Weighted cluster bounds for the Hubbard model on the square lattice with flux π at n = 2/3

Spin-½ electrons move on an infinite two-dimensional lattice with sites A and B in each cell. Each cell's bonds, with the far end's cell offset in brackets, are of two types:
  α: A–B, B–A(1,0), with t = 1
  β: A–A(0,1), with t = 1; B–B(0,1), with t = −1
Each site has four bonds.

  H = −Σ_bonds t T_ij + Σ_sites U d_i,

with T_ij = Σ_σ (c†_iσ c_jσ + h.c.), n_i = n_i↑ + n_i↓ and d_i = n_i↑ n_i↓. Here U = 4. There are n = 2/3 electrons per site, or 4/3 per cell, and e is the ground-state energy per site. How well do clusters of 2 to 8 sites, and stars, bound e from below?

Bounds are rounded outwards (lower ones down, upper ones up), and levels are rounded down unless marked “about”. Unless stated otherwise, gaps and percentages come from the printed numbers.

Single bonds. Sharing each site's terms equally among its bonds writes H − μ Σ n_i, with μ = −2.3, as a sum of two-site operators h.
  α, 2 per cell: h = −T_12 + (d_1 + d_2) + 0.575(n_1 + n_2). Its covalent and even ionic singlets form [[1.15, −2], [−2, 2.15]]. With N = 0 to 4 electrons the lowest levels are 0, −0.425, 1.65 − 0.5√17 ≥ −0.4116, 1.725 and 4.3.
  β, 2 per cell: the same h as α.
A cell has ⟨Σ n_i⟩ = 4/3, so e ≥ [2 × (−0.425) + 2 × (−0.425) − 2.3 × 4/3]/2 ≥ −2.3834.

Stars. Give each site its own terms, with μ = 0.2, and half of each of its bonds. Its neighbours then enter through a single orbital 2, with hopping ½√(Σt²).
  Σt² = 4 × 1², so h = −T_12 + 4 d_1 − 0.2 n_1, with lowest levels 0, −0.1 − 0.1√101 ≥ −1.1050, −1.7308, 1.7 − 0.1√461 ≥ −0.4471 and 3.6 for N = 0 to 4.
So e ≥ [2 × (−1.7308) + 0.2 × 4/3]/2 ≥ −1.5975.

Upper bounds come from trial states. Uncorrelated sites, filled at random so as to minimize just the on-site terms, have energy 0. A Hartree–Fock state in a tripled cell (local spins up to 0.19, hardly any net spin) gives e ≤ −1.0592. Separate strips holding 7/8 of the bonds, in matrix-product states of bond dimension 120, give e ≤ −1.0587. A gap is the distance from a lower bound to −1.0592, relative to the energy 1.0592 gained over the uncorrelated sites.

Anderson's clusters. Averaging a ground state over the lattice's symmetries keeps its energy and gives equivalent terms equal means. All sites are equivalent. Symmetries may change signs of c, so within a type a hopping on a bond of opposite t counts with a minus sign. So if a cluster operator h has the same total coefficient, for each type of term, as one cell of H − μ Σ n_i, then 2e − (4/3)μ = ⟨h⟩, which is at least the lowest level λ of h over all sectors of particle number and Sᶻ. Each bound has its own best μ, and a cluster's means refer to a mixture of the lowest states of h with the right density. The table gives the lower bound on e when each total is shared equally, and when the shares are optimized. Sites are named by position, so B10 is site B of cell (1,0).
row | sites | shape | bonds | largest sector | equal weights | optimized | gap | seconds
(a) | A00 B00 A01 | path | 1α 1β | 9 | −2.4229 | −2.3095 | 118% | <0.1
(b) | A00 B00 A01 B01 | 4-ring | 2α 2β | 36 | −1.6226 | −1.6226 | 53% | <0.1
(c) | A00 B00 B01 A10 | star | 2α 1β | 36 | −2.0961 | −1.9335 | 83% | <0.1
(d) | A00 B00 A01 B01 A02 | 4-ring, one dangling site | 2α 3β | 100 | −1.8015 | −1.6167 | 53% | 0.1
(e) | B00 A01 B01 B02 A11 | star | 2α 2β | 100 | −1.7085 | −1.5797 | 49% | <0.1
(f) | A00 B00 A01 B01 A02 B02 | two 4-rings | 3α 4β | 400 | −1.5874 | −1.5341 | 45% | 0.3
(g) | A00 B00 A01 B01 B02 A11 | 4-ring, two dangling sites | 3α 3β | 400 | −1.8402 | −1.5713 | 48% | 0.4
(h) | A00 B00 A01 B01 A02 B02 A11 | two 4-rings, one dangling site | 4α 4β | 1225 | −1.6575 | −1.5162 | 43% | 0.8
(i) | A00 B00 A01 B01 A02 B02 A10 A11 | three 4-rings | 5α 5β | 4900 | −1.5611 | −1.4904 | 41% | 19
(j) | B00 A01 B01 A02 B02 B03 A11 A12 | two 4-rings, two dangling sites | 4α 5β | 4900 | −1.6639 | −1.4882 | 41% | 3
With equal weights (d), (e), (g), (h) and (j) each lose to some smaller cluster. Optimized, (f) with 6 sites beats every equal-weight row. At equal size, optimized (e) beats (d) and (j) beats (i) despite having fewer bonds.

Number the sites as listed, from 1. Row (a) has bonds α 12, β 13. Its optimized weights, at μ = 0, round to
  h = −2 T_12 − 2 T_13 + 5.07 d_1 + 1.46 d_2 + 1.47 d_3 + 0.62 n_1 − 0.31 n_2 − 0.31 n_3.
With 0, 1, 2, … electrons the lowest levels are about 0.00, −2.71, −4.619, −4.45, −3.53, 0.95, 8.00. The proved minimum gives e ≥ −4.6189/2 ≥ −2.3095.

Row (e) has bonds α 23 35, β 13 34. Its optimized weights, at μ = 0.17, round to
  h = −2(T_23 + T_35)/2 + 2(T_13 + T_34)/2 + 1.01(d_1 + d_4)/2 + 1.01(d_2 + d_5)/2 + 5.98 d_3 − 0.13(n_1 + n_4)/2 − 0.13(n_2 + n_5)/2 − 0.08 n_3.
The levels are about 0.00, −2.07, −3.387, −3.383, −3.385, −3.34, −2.94, −2.54, −2.14, 0.77, 7.32. The proved minimum gives e ≥ [−3.3875 + 0.17 × 4/3]/2 ≥ −1.5805. A separate certificate, not shown, has less rounded coefficients, and its own minimum over all particle numbers gives −1.5797.

Row (f) has bonds α 12 34 56, β 13 24 35 46. Its optimized weights, at μ = −0.99, round to
  h = −1.13(T_12 + T_56)/2 − 0.87 T_34 − (T_13 + T_35)/2 + (T_24 + T_46)/2 + 1.73(d_1 + d_5)/2 + 1.73(d_2 + d_6)/2 + 2.27 d_3 + 2.27 d_4 + 0.54(n_1 + n_5)/2 + 0.54(n_2 + n_6)/2 + 0.45 n_3 + 0.45 n_4.
The levels are about 0.00, −0.74, −1.30, −1.66, −1.751, −1.742, −1.60, −0.25, 1.26, 3.17, 5.17, 8.21, 11.96. The proved minimum gives e ≥ [−1.7509 − 0.99 × 4/3]/2 ≥ −1.5355. A separate certificate with less rounded coefficients gives −1.5341.

Row (j) has bonds α 23 37 45 58, β 13 24 35 56 78. In its certificate, at μ = −0.64, h is the sum over rows of the coefficient times the average of the operators.
operators | equal share | mean at equal shares (uncertified) | optimized coefficient, rounded
T_ij on β bonds, total −2:
  −T_13, −T_56 | 2/5 | 1.03 | −0.46
  T_24, T_78 | 2/5 | 1.05 | −0.7
  −T_35 | 1/5 | 0.68 | −0.84
d_i, total 8:
  d_1, d_6 | 1/4 | 0.01 | 0.21
  d_2, d_4, d_7, d_8 | 1/2 | 0.07 | 2.84
  d_3, d_5 | 1/4 | 0.15 | 4.95
n_i, total 1.28:
  n_1, n_6 | 1/4 | 0.33 | −0.05
  n_2, n_4, n_7, n_8 | 1/2 | 0.73 | 0.64
  n_3, n_5 | 1/4 | 0.87 | 0.69
The terms that leave no choice add −2(T_23 + T_37 + T_45 + T_58)/4.
The levels are about 0.00, −0.91, −1.42, −1.80, −2.103, −2.124, −2.123, −2.078, −1.96, −1.79, −1.60, −0.65, 0.45, 2.00, 3.65, 6.73, 10.56. The proved minimum gives e ≥ [−2.1236 − 0.64 × 4/3]/2 ≥ −1.4885. A separate certificate with less rounded coefficients gives −1.4882. Equal weights let ⟨n_3⟩ exceed ⟨n_1⟩ by 0.54, and the optimum brings both to about 0.67.

Reweighting (j) gains 0.1757, or 29% of its gap at equal weights. By the unrounded bounds of separate runs, reweighting only d_i gives 49% of that gain, only n_i gives 44% and only T_ij gives 16%. Reweighting all but d_i gives 73%, all but n_i gives 87% and all but T_ij gives 56%.

The gap 0.4290 of (j) splits among the terms of H by the difference of their uncertified means (each T as on the first bond of its type):
term | coefficient per site | mean in the bound | in the best trial state | part of the gap
T_ij on α bonds | −1 | 0.8610 | 0.6725 | 0.189
T_ij on β bonds | −1 | 0.8555 | 0.7391 | 0.116
d_i | 4 | 0.0571 | 0.0881 | 0.124

Result: −1.4882 ≤ e ≤ −1.0592, a gap of 41%. The lower bound comes from the separate certificate for row (j).